Moment hierarchy for the spin-1/2 Heisenberg model on the maple-leaf lattice, J = (1, 0.3, 0.2)

Spins 1/2 sit on the infinite maple-leaf lattice (3⁴.6). Its 2D cell has six sites (A1 to A6), and A4(0,−1) is A4 shifted by (0,−1) cells. Each cell's 15 bonds form three symmetry classes:
class 1, J₁ = 1: A1–A2, A1–A5, A2–A5, A3–A4, A3–A6, A4–A6 (making triangles)
class 2, J₂ = 0.3: A1–A4(0,−1), A2–A6, A3–A5(−1,0) (making dimers)
class 3, J₃ = 0.2: A1–A3(1,0), A1–A6(0,−1), A2–A3, A2–A4(0,−1), A4–A5(−1,0), A5–A6 (making hexagons)
H = Σ J Sᵢ·Sⱼ counts each bond once, with ħ = 1. Bound the ground-state energy per site, e.

Bounds and proved ranges are rounded outwards (lower ends down, upper ends up), and a tiny safety margin can shift even round values. Gaps and percentages come from the printed numbers.

Let c₁, c₂, c₃ be the means of ⟨S·S⟩ over each class. Then e = c₁ + 0.15 c₂ + 0.2 c₃. Adding angular momenta shows 2c₃ ≥ −1 on a two-arm star (A1, A3(1,0), A6(0,−1)), c₁ + c₂ + c₃ ≥ −3/4 on a triangle (A1, A5, A3(1,0)) and 3c₁ ≥ −3/4 on a triangle (A1, A2, A5). Multiplying by 0.025, 0.15 and 17/60 and summing gives e ≥ −0.3500.

Any state bounds e from above. These repeat a unit along the given cell vectors, perhaps with commuting or disjoint gates on top, so that interval arithmetic can evaluate them on the infinite lattice.
optimized unit | repeated by | e ≤
18 unentangled spins | (1,2) (1,−1) | −0.1700
18 spins with 45 commuting gates exp(−iθSᶻSᶻ), one a bond, in local axes | (1,2) (1,−1) | −0.2753
one 12-site cluster | (1,2) (1,0) | −0.2986
two 12-site clusters joined by five 4-site and one 2-site gate | (2,0) (0,2) | −0.2989

The matrix ⟨P†Q⟩ over any list of operators is positive semidefinite in every state. A ground state averaged over symmetries keeps its energy, so entries can be equated under translations and 6 point operations, and many vanish or coincide by spin symmetries and time reversal. Optimizing over the remaining entries, or moments, is a semidefinite program, whose dual certificate is verified in interval arithmetic. The list is centred on A1, with 1 included, and reach is the sum of an operator's sites' distances from the centre, in bonds. For example, with A1, A2, A4(0,−1) as sites 0 to 2, the matrix's real part, summed over components, includes
P \ Q | S₀ | S₁ | S₂ | iS₀×S₁ | iS₀×S₂
S₀ | 3/4 | c₁ | c₂ | −c₁ | −c₂
S₁ | c₁ | 3/4 | c₃ | c₁ | 0
S₂ | c₂ | c₃ | 3/4 | 0 | c₂
iS₀×S₁ | −c₁ | c₁ | 0 | 3/8 − (1/2)c₁ | (1/2)c₃
iS₀×S₂ | −c₂ | 0 | c₂ | (1/2)c₃ | 3/8 − (1/2)c₂

rung | operators added (how many) | moments | e ≥ | relative gap to −0.2989 | uncertified c₁, c₂, c₃ | seconds
1 | Sᵢ to reach 1 (6) | 8 | −0.5103 | 71% | −0.38, −0.21, −0.52 | <0.1
2 | Sᵢ to reach 3 (30) | 59 | −0.5103 | 71% | −0.38, −0.21, −0.52 | <0.1
3 | Sᵢ·Sⱼ on bonds to reach 3 (21) | 127 | −0.3430 | 15% | −0.25, −0.04, −0.44 | <0.1
4 | Sᵢ×Sⱼ on bonds to reach 5 (48) | 527 | −0.3244 | 8.5% | −0.25, −0.28, −0.16 | 0.2
5 | rank-2 SᵢSⱼ on bonds to reach 3 (21) | 527 | −0.3237 | 8.3% | −0.25, −0.24, −0.19 | 0.2
6 | products of spins two steps apart to reach 2 (45) | 1157 | −0.3197 | 7.0% | −0.25, −0.21, −0.19 | 0.6
7 | three-spin products to reach 2 (40) | 1343 | −0.3127 | 4.6% | −0.25, −0.20, −0.17 | 1
8 | Sᵢ·Sⱼ on bonds to reach 4 (27); Sᵢ×Sⱼ on bonds to reach 6 (60); rank-2 SᵢSⱼ on bonds to reach 4 (27); three-spin products to reach 5 (212) | 6902 | −0.3102 | 3.8% | −0.25, −0.19, −0.16 | 55
Rank 2 is the symmetric traceless part of the tensor product, and pairs two steps apart get all three products. Three-spin products live on connected triples, as Sᵢ(Sⱼ·Sₖ) and Sᵢ·(Sⱼ×Sₖ). The levels of a two-arm star require 2c₃ ≥ −1, but rungs 1 and 2 have −1.04 and −1.04. Rung 3 has −0.88.

Starting from rung 7's −0.3127, each group of operators is either dropped or extended by one shell, and the extensions' gains were used to choose rung 8:
operators | e ≥ if dropped | next reach (how many) | moments | e ≥ if extended
Sᵢ | −0.3150 | 4 (49) | 1811 | −0.3127
Sᵢ·Sⱼ on bonds | −0.3127 | 4 (27) | 1415 | −0.3127
Sᵢ×Sⱼ on bonds | −0.3164 | 6 (60) | 1587 | −0.3124
rank-2 SᵢSⱼ on bonds | −0.3127 | 4 (27) | 1415 | −0.3127
products of spins two steps apart | −0.3134 | 3 (81) | 1742 | −0.3124
three-spin products | −0.3197 | 3 (100) | 1804 | −0.3111
Dropping three-spin products costs most, 0.007 or 51% of that rung's gap. Of the extensions that were run, that of three-spin products gains most, 0.0016 or 12% of that rung's gap. Adding Sᵢ·Sⱼ on bonds gained 0.1673 at first, but none of that is lost by dropping them now.

Rung 8 raises the −0.3500 worked out above to −0.3102, with a separate certificate that isn't printed. So −0.3102 ≤ e ≤ −0.2989, which is 0.1289 to 0.1402 below the unentangled state's −0.1700. Diagonalizing 18 sites with periods (1,2) (1,−1) gives an uncertified −0.3057. Minimizing and maximizing a mean under rung 7 and e ≤ −0.2989 bounds it too.
symmetry-averaged mean | rung 8, uncertified | best trial state | proved range
c₁ | −0.248 | −0.249 | −0.251 to −0.224
c₂ | −0.195 | −0.190 | −0.401 to 0.045
c₃ | −0.165 | −0.108 | −0.318 to 0.021
S·S on A1–A6 (2 steps) | 0.133 | not run | −0.052 to 0.225
S·S on A1–A2(1,0) (2 steps) | 0.071 | not run | −0.182 to 0.223
S·S on A1–A4(1,−1) (3 steps) | −0.055 | not run | ≥ −0.406
S·S on A1–A4 (3 steps) | −0.057 | not run | not run
S·S on A1–A3(1,1) (4 steps) | 0.065 | not run | not run

At other values of J₂, rung 7 and a state with commuting gates, its repeating unit and angles chosen afresh for each row, give these bounds, beside the rung's uncertified means:
J₂ | e ≥ | e ≤ | relative gap | c₁ | c₂ | c₃ | S·S on A1–A6
−0.3 | −0.3282 | −0.2963 | 11% | −0.24 | 0.18 | −0.29 | −0.02
−0.1 | −0.3120 | −0.2822 | 11% | −0.24 | 0.14 | −0.30 | 0.03
0.1 | −0.3037 | −0.2743 | 11% | −0.25 | 0.01 | −0.29 | 0.12
0.5 | −0.3406 | −0.3124 | 9.0% | −0.24 | −0.34 | −0.05 | 0.13
0.7 | −0.3796 | −0.3374 | 13% | −0.23 | −0.43 | 0.02 | 0.13
1.1 | −0.4824 | −0.4177 | 15% | −0.18 | −0.59 | 0.09 | 0.12